He⁺ in an anisotropic trap, m = 1, odd in z: a two-sided bound from Temple's inequality, and the terms that raise the lower bound

An electron moves at distance r from a charge 2 fixed at the origin, and at distance ρ from the z axis. A harmonic trap centred on the origin has frequency 0.5 along z and 0.15 across. E is the lowest level with angular momentum 1 about the z axis that is odd in z. In atomic units
  H = −∇²/2 + V, with V = −2/r + 9ρ²/800 + z²/8.
The task is to bound E from both sides, without a basis set. Proved bounds are rounded outwards at each step, starting from unrounded values. The window and the final percentages come from the printed energies, and a number after “at most” is rounded up.

The configurations are 0 ≤ ρ ≤ r, and V = −2/r + r²/8 − 91ρ²/800. The lowest state is unique and has no nodes beyond those that its symmetry forces, so it is χ times a function of r and ρ, where χ = (x + iy)z. As ∇²χ = 0, ∇²(χf) = χΔf, where Δf = ∇²f + 2∇χ·∇f/χ. Then
  |∇r|² = 1, |∇ρ|² = 1, ∇r·∇ρ = ρ/r, Δr = 6/r, Δρ = 3/ρ.

Let E₁ be the next level among states of this form, or the start of their continuum if there is none. On these states (H − E)(H − E₁) ≥ 0, as no level lies between. For a trial state with mean ⟨H⟩ < E₁ and variance σ² = ⟨H²⟩ − ⟨H⟩², that gives
  ⟨H⟩ − σ²/(E₁ − ⟨H⟩) ≤ E ≤ ⟨H⟩ (Temple's inequality).
E₁ may be replaced by a proved lower bound that is still above ⟨H⟩, but not by a variational estimate, which is too high. So first bound E₁ from below.

Share the kinetic energy between K = −κ∇²/2 − 2/r and L = −η²∇²/2 + 9ρ²/800 + z²/8, with κ + η² = 1.
Take K first. This is hydrogen-like, with levels −2/(κn²), and among all states with this symmetry there is one with n = 3 below those with n = 4. So its two lowest levels are at least K₀ = −2/(9κ) and K₁ = −1/(8κ).
Now take L. This is an oscillator with frequencies 0.15η across the axis and 0.5η along it. So its two lowest levels are at least L₀ = 1.05η and L₁ = 1.35η.
By Weyl's inequality, E₁ is at least K₁ + L₀ and at least K₀ + L₁. Scan η from 0 to 0.95 in steps of 0.05. Some of the results, including the best, are:
  η | K₁ + L₀ | K₀ + L₁
  0 | −0.125 | −0.223
  0.3 | 0.177 | 0.160
  0.6 | 0.434 | 0.462
  0.9 | 0.287 | 0.045
  0.7 | 0.489 | 0.509
The best is η = 0.7, which proves E₁ ≥ 0.509.

Another way is to use 1/r ≤ 1/ρ, where ρ is the distance from the axis, and leave out the trap across it. The motions along and across the axis then separate. Across it, there is a two-dimensional hydrogen-like atom, with levels −2/n², and with this angular momentum the lowest two have n = 3/2 and 5/2, and are −8/9 and −8/25. Along it, there is an oscillator of frequency 0.5, whose two lowest levels of this symmetry are 0.75 and 1.75. Exciting one or the other gives at least 0.430 or 0.861, which proves E₁ ≥ 0.430.

The better of these is E₁ ≥ 0.509. Now take ψ = χP exp(−S). For any function g,
  H(χg exp(−S)) = χ(Wg + ∇S·∇g − Δg/2) exp(−S), with W = V + ΔS/2 − |∇S|²/2.
The variance is the mean square of Hψ/ψ − ⟨H⟩, the deviation of the local energy. Each round shows how much of it lies in a few regions, but chooses its term by scanning a fixed list of 16 terms for P and 3 for S, with S limited to three terms in all. A constant in a denominator is tried at two values, and the better is used. Terms are ranked by the lower bound that they give. The best term, one of the next four, the one with the lowest ⟨H⟩ and a few drawn at random are shortlisted and optimized more thoroughly, and the best of them is kept. A large variational calculation, which is no part of the proof, is done first to set the regions and the constants, to measure gains and to judge when to stop.
The tables below are only computed. Those of the shortlists use unrounded values, and leave out near-ties with the best. For each state that is kept, P is optimized again after S is rounded, and ⟨H⟩ and σ² are enclosed by quadrature with rigorous error bounds.

Start with S = 1.35r and P = 1. The local energy is
  W = 2.05/r − 0.91125 + 0.125r² − 0.11375ρ²,
so its mean and variance follow from those of its terms, which are shown rounded:
  term | mean | covariances with the terms so far
  1/r | 0.45000 | 0.04050
  r² | 7.6818 | −0.864, 35.83
  ρ² | 4.3896 | −0.4938, 20.47, 16.86
Then ⟨H⟩ ≈ 0.47216 and σ² ≤ 0.154. Temple's correction is at most 0.154/0.0368 ≤ 4.19, which proves −3.72 ≤ E ≤ 0.4722.

Round 1. Of four regions, which may overlap, those with the most variance are:
  region | probability | share of σ² | mean deviation there
  r < 1.5 | 12% | 32% | 0.48
  r > 4 | 9% | 36% | 0.39
  ρ < 1.2 | 21% | 35% | 0.31
With S = αr, some shortlisted terms for P have these values of ∇S·∇g − Δg/2:
  g = ρ²/(5 + r): −4/(5 + r) + 2αρ²/(r(5 + r)) + 5ρ²/(r(5 + r)²) − αρ²/(5 + r)² − ρ²/(5 + r)³
  g = ρ²: 2αρ²/r − 4
  g = r: α − 3/r
  g = r³: 3αr² − 12r
  g = rρ²: −4r − 5ρ²/r + 3αρ²
With all the parameters optimized again for each shortlisted term:
  term | its coefficient | ⟨H⟩ | σ² | lower bound
  ρ²/(5 + r) in P | 2.7 | 0.4083 | 0.0806 | −0.392
  ρ² in P | 0.48 | 0.4115 | 0.0894 | −0.505
  r in P | 7.8 | 0.4425 | 0.0736 | −0.66
  r³ in P | −0.0031 | 0.4525 | 0.111 | −1.51
  rρ² in P | 0.54 | 0.4215 | 0.102 | −0.75
  r² − ρ² in S | 0.15 | 0.3852 | 0.0126 | 0.283
Keep r² − ρ² in S. Rounded, S = 0.9r + 0.15(r² − ρ²) and P = 1.
Then ⟨H⟩ ≈ 0.3856 and σ² ≤ 0.0127. Temple's correction is at most 0.0127/0.123 ≤ 0.104, which proves 0.281 ≤ E ≤ 0.386.

Round 2. Of four regions, which may overlap, those with the most variance are:
  region | probability | share of σ² | mean deviation there
  r > 4 | 18% | 48% | 0.13
  ρ < 1.2 | 10% | 28% | 0.03
  ρ > 4 | 12% | 43% | 0.16
With S = αr + β(r² − ρ²), some shortlisted terms for P have these values of ∇S·∇g − Δg/2:
  g = 1/(5 + r): 3/(r(5 + r)²) − α/(5 + r)² − 2βr/(5 + r)² + 2βρ²/(r(5 + r)²) − 1/(5 + r)³
  g = ρ²/(1 + r): −4/(1 + r) + 2αρ²/(r(1 + r)) + 5ρ²/(r(1 + r)²) − αρ²/(1 + r)² − 2βrρ²/(1 + r)² + 2βρ⁴/(r(1 + r)²) − ρ²/(1 + r)³
  g = r²ρ²: −4r² − 11ρ² + 4αrρ² + 4βr²ρ² − 4βρ⁴
With all the parameters optimized again for each shortlisted term:
  term | its coefficient | ⟨H⟩ | σ² | lower bound
  1/(5 + r) in P | −4.3 | 0.37510 | 0.00395 | 0.3456
  ρ²/(1 + r) in P | −0.14 | 0.37666 | 0.00485 | 0.3400
  r²ρ² in P | −0.00018 | 0.38093 | 0.00929 | 0.3084
  ρ² in S | 0.067 | 0.37243 | 5.90×10⁻⁴ | 0.3681
Keep ρ² in S. Rounded, S = 0.6r + 0.195(r² − ρ²) + 0.067ρ² and P = 1.
Then ⟨H⟩ ≈ 0.372429 and σ² ≤ 5.91×10⁻⁴. Temple's correction is at most 5.91×10⁻⁴/0.136 ≤ 0.00435, which proves 0.36807 ≤ E ≤ 0.37243.

Round 3. Of four regions, which may overlap, those with the most variance are:
  region | probability | share of σ² | mean deviation there
  r > 4 | 10% | 37% | −0.006
  ρ < 1.2 | 11% | 25% | −0.028
  ρ > 4 | 5% | 20% | −0.030
With S = αr + β(r² − ρ²) + γρ², some shortlisted terms for P have these values of ∇S·∇g − Δg/2:
  g = r²: −7 + 2αr + 4βr² − 4βρ² + 4γρ²
With all the parameters optimized again for each shortlisted term:
  term | its coefficient | ⟨H⟩ | σ² | lower bound
  ρ⁴/(5 + r)² in P | 0.097 | 0.372170 | 2.59×10⁻⁴ | 0.37028
  ρ²/(5 + r²) in P | −0.26 | 0.372116 | 1.25×10⁻⁴ | 0.37120
  ρ²/(1 + r) in P | −0.096 | 0.372206 | 2.32×10⁻⁴ | 0.37051
  r² in P | 0.027 | 0.372473 | 5.58×10⁻⁴ | 0.36838
Keep ρ²/(5 + r²) in P. Rounded, S = 0.54r + 0.213(r² − ρ²) + 0.065ρ² and P = 1 − 0.26ρ²/(5 + r²).
Then ⟨H⟩ ≈ 0.3721148 and σ² ≤ 1.26×10⁻⁴. Temple's correction is at most 1.26×10⁻⁴/0.136 ≤ 9.27×10⁻⁴, which proves 0.371187 ≤ E ≤ 0.372115.

Round 4. Of four regions, which may overlap, those with the most variance are:
  region | probability | share of σ² | mean deviation there
  r < 1.5 | 6% | 43% | −0.001
  r > 4 | 11% | 22% | 0.005
  ρ < 1.2 | 11% | 54% | −0.003
With S = αr + β(r² − ρ²) + γρ², some shortlisted terms for P have these values of ∇S·∇g − Δg/2:
  g = 1/(1 + r): 3/(r(1 + r)²) − α/(1 + r)² − 2βr/(1 + r)² + 2βρ²/(r(1 + r)²) − 2γρ²/(r(1 + r)²) − 1/(1 + r)³
  g = ρ²: −4 + 2αρ²/r + 4γρ²
  g = ρ⁴/r²: −12ρ²/r² + 11ρ⁴/r⁴ + 2αρ⁴/r³ − 4βρ⁴/r² + 4βρ⁶/r⁴ + 8γρ⁴/r² − 4γρ⁶/r⁴
  g = ρ⁶/r⁴: −24ρ⁴/r⁴ + 26ρ⁶/r⁶ + 2αρ⁶/r⁵ − 8βρ⁶/r⁴ + 8βρ⁸/r⁶ + 12γρ⁶/r⁴ − 8γρ⁸/r⁶
With all the parameters optimized again for each shortlisted term:
  term | its coefficient | ⟨H⟩ | σ² | lower bound
  r² in P | 0.023 | 0.372122 | 8.41×10⁻⁵ | 0.37151
  1/(1 + r) in P | 0.45 | 0.372101 | 4.59×10⁻⁵ | 0.37177
  ρ² in P | 0.012 | 0.372110 | 1.08×10⁻⁴ | 0.37132
  ρ⁴/r² in P | 0.0041 | 0.372097 | 9.49×10⁻⁵ | 0.37140
  ρ⁶/r⁴ in P | 0.0023 | 0.372097 | 9.67×10⁻⁵ | 0.37139
Keep 1/(1 + r) in P, although ρ⁴/r² in P gives a lower ⟨H⟩. Rounded, S = 0.44r + 0.225(r² − ρ²) + 0.075ρ² and P = 1 − 0.33ρ²/(5 + r²) + 0.46/(1 + r).
Then ⟨H⟩ ≈ 0.3721043 and σ² ≤ 4.70×10⁻⁵. Temple's correction is at most 4.70×10⁻⁵/0.136 ≤ 3.46×10⁻⁴, which proves 0.371758 ≤ E ≤ 0.372105.

Round 5. Of four regions, which may overlap, those with the most variance are:
  region | probability | share of σ² | mean deviation there
  r > 4 | 11% | 44% | −0.002
  ρ < 1.2 | 11% | 19% | −0.0026
  ρ > 4 | 5% | 34% | −0.010
With S = αr + β(r² − ρ²) + γρ², some shortlisted terms for P have these values of ∇S·∇g − Δg/2:
  g = r: −3/r + α + 2βr − 2βρ²/r + 2γρ²/r
  g = ρ⁴: −12ρ² + 4αρ⁴/r + 8γρ⁴
  g = r³: −12r + 3αr² + 6βr³ − 6βrρ² + 6γrρ²
  g = rρ²: −4r − 5ρ²/r + 3αρ² + 2βrρ² − 2βρ⁴/r + 4γrρ² + 2γρ⁴/r
With all the parameters optimized again for each shortlisted term:
  term | its coefficient | ⟨H⟩ | σ² | lower bound
  r in P | 0.034 | 0.3721014 | 4.42×10⁻⁵ | 0.371779
  ρ⁴ in P | 0.00017 | 0.3720773 | 1.74×10⁻⁵ | 0.371950
  ρ⁶/r⁴ in P | 0.0026 | 0.3720779 | 1.34×10⁻⁵ | 0.371980
  r³ in P | 0.0011 | 0.3720923 | 4.06×10⁻⁵ | 0.371796
  ρ⁴/(5 + r)² in P | 0.027 | 0.3720715 | 6.20×10⁻⁶ | 0.372026
  rρ² in P | 0.0021 | 0.3720815 | 2.36×10⁻⁵ | 0.371909
Keep ρ⁴/(5 + r)² in P. Rounded, S = 0.43r + 0.224(r² − ρ²) + 0.084ρ² and P = 1 − 0.27ρ²/(5 + r²) + 0.52/(1 + r) + 0.0268ρ⁴/(5 + r)².
Then ⟨H⟩ ≈ 0.37207175 and σ² ≤ 6.40×10⁻⁶. Temple's correction is at most 6.40×10⁻⁶/0.136 ≤ 4.71×10⁻⁵, which proves 0.3720246 ≤ E ≤ 0.3720718.

Round 6. Of four regions, which may overlap, those with the most variance are:
  region | probability | share of σ² | mean deviation there
  r < 1.5 | 6% | 44% | −0.0019
  r > 4 | 11% | 28% | 0.0010
  ρ < 1.2 | 11% | 50% | −0.0015
With all the parameters optimized again for each shortlisted term:
  term | its coefficient | ⟨H⟩ | σ² | lower bound
  r³ in P | −0.00062 | 0.3720713 | 4.76×10⁻⁶ | 0.372037
  r² in P | −0.0085 | 0.3720712 | 5.62×10⁻⁶ | 0.372030
  ρ²/(1 + r) in P | −0.013 | 0.3720710 | 5.75×10⁻⁶ | 0.372029
  ρ²/(20 + r²) in P | no gain (meaning under about 1% of what is left to gain)
  ρ⁴ in P | 0.000029 | 0.3720710 | 5.90×10⁻⁶ | 0.372028
Keep r³ in P, although ρ²/(1 + r) in P gives a lower ⟨H⟩. Rounded, S = 0.46r + 0.217(r² − ρ²) + 0.078ρ² and P = 1 − 0.256ρ²/(5 + r²) + 0.42/(1 + r) + 0.028ρ⁴/(5 + r)² − 0.00056r³.
Then ⟨H⟩ ≈ 0.37207142 and σ² ≤ 4.87×10⁻⁶. Temple's correction is at most 4.87×10⁻⁶/0.136 ≤ 3.59×10⁻⁵, which proves 0.3720355 ≤ E ≤ 0.3720715.

Round 7. Of four regions, which may overlap, those with the most variance are:
  region | probability | share of σ² | mean deviation there
  r < 1.5 | 6% | 36% | 0.0004
  r > 4 | 11% | 36% | 0.0001
  ρ < 1.2 | 11% | 39% | −0.0002
With S = αr + β(r² − ρ²) + γρ², some shortlisted terms for P have these values of ∇S·∇g − Δg/2:
  g = r²ρ²: −4r² − 11ρ² + 4αrρ² + 4βr²ρ² − 4βρ⁴ + 4γr²ρ² + 4γρ⁴
  g = rρ⁴: −12rρ² − 7ρ⁴/r + 5αρ⁴ + 2βrρ⁴ − 2βρ⁶/r + 8γrρ⁴ + 2γρ⁶/r
With all the parameters optimized again for each shortlisted term:
  term | its coefficient | ⟨H⟩ | σ² | lower bound
  ρ²/(r(5 + r)) in P | −0.038 | 0.37207128 | 4.05×10⁻⁶ | 0.3720417
  r²ρ² in P | 0.000070 | 0.37207031 | 3.14×10⁻⁶ | 0.3720473
  rρ⁴ in P | 0.0000050 | 0.37207049 | 3.75×10⁻⁶ | 0.3720431
  ρ⁴ in P | 0.000053 | 0.37207050 | 3.84×10⁻⁶ | 0.3720425
  ρ⁴/r² in P | no gain
  rρ² in P | 0.0015 | 0.37207010 | 2.47×10⁻⁶ | 0.3720520
Keep rρ² in P. Rounded, S = 0.49r + 0.208(r² − ρ²) + 0.076ρ² and P = 1 − 0.207ρ²/(5 + r²) + 0.34/(1 + r) + 0.0226ρ⁴/(5 + r)² − 0.00162r³ + 0.00146rρ².
Then ⟨H⟩ ≈ 0.37207015 and σ² ≤ 2.55×10⁻⁶. Temple's correction is at most 2.55×10⁻⁶/0.136 ≤ 1.88×10⁻⁵, which proves 0.3720513 ≤ E ≤ 0.3720702.

Round 8. Of four regions, which may overlap, those with the most variance are:
  region | probability | share of σ² | mean deviation there
  r < 1.5 | 6% | 60% | 0.0004
  r > 4 | 11% | 12% | 0.0002
  ρ < 1.2 | 11% | 58% | −0.0004
With S = αr + β(r² − ρ²) + γρ², some shortlisted terms for P have these values of ∇S·∇g − Δg/2:
  g = 1/(5 + r²): 7/(5 + r²)² − 2αr/(5 + r²)² − 4βr²/(5 + r²)² + 4βρ²/(5 + r²)² − 4γρ²/(5 + r²)² − 4r²/(5 + r²)³
With all the parameters optimized again for each shortlisted term:
  term | its coefficient | ⟨H⟩ | σ² | lower bound
  r in P | 0.023 | 0.37207037 | 2.16×10⁻⁶ | 0.3720546
  ρ²/(r(5 + r)) in P | −0.050 | 0.37206985 | 1.25×10⁻⁶ | 0.3720607
  ρ⁴/r² in P | 0.0011 | 0.37207016 | 2.17×10⁻⁶ | 0.3720543
  1/(5 + r²) in P | −0.37 | 0.37206990 | 1.66×10⁻⁶ | 0.3720578
Keep ρ²/(r(5 + r)) in P. Rounded, S = 0.505r + 0.205(r² − ρ²) + 0.0745ρ² and P = 1 − 0.161ρ²/(5 + r²) + 0.293/(1 + r) + 0.023ρ⁴/(5 + r)² − 0.00178r³ + 0.0016rρ² − 0.05ρ²/(r(5 + r)).
Then ⟨H⟩ ≈ 0.372069903 and σ² ≤ 1.29×10⁻⁶. Temple's correction is at most 1.29×10⁻⁶/0.136 ≤ 9.49×10⁻⁶, which proves 0.37206041 ≤ E ≤ 0.37206991.
Only eight rounds were planned, so stop here.

The window is 9.5×10⁻⁶ wide. The large variational calculation gives E ≈ 0.37206960 and E₁ ≤ 0.831 (computed). So 97% of the window lies below E, and a better bound on E₁ could cut Temple's correction by at most 71%.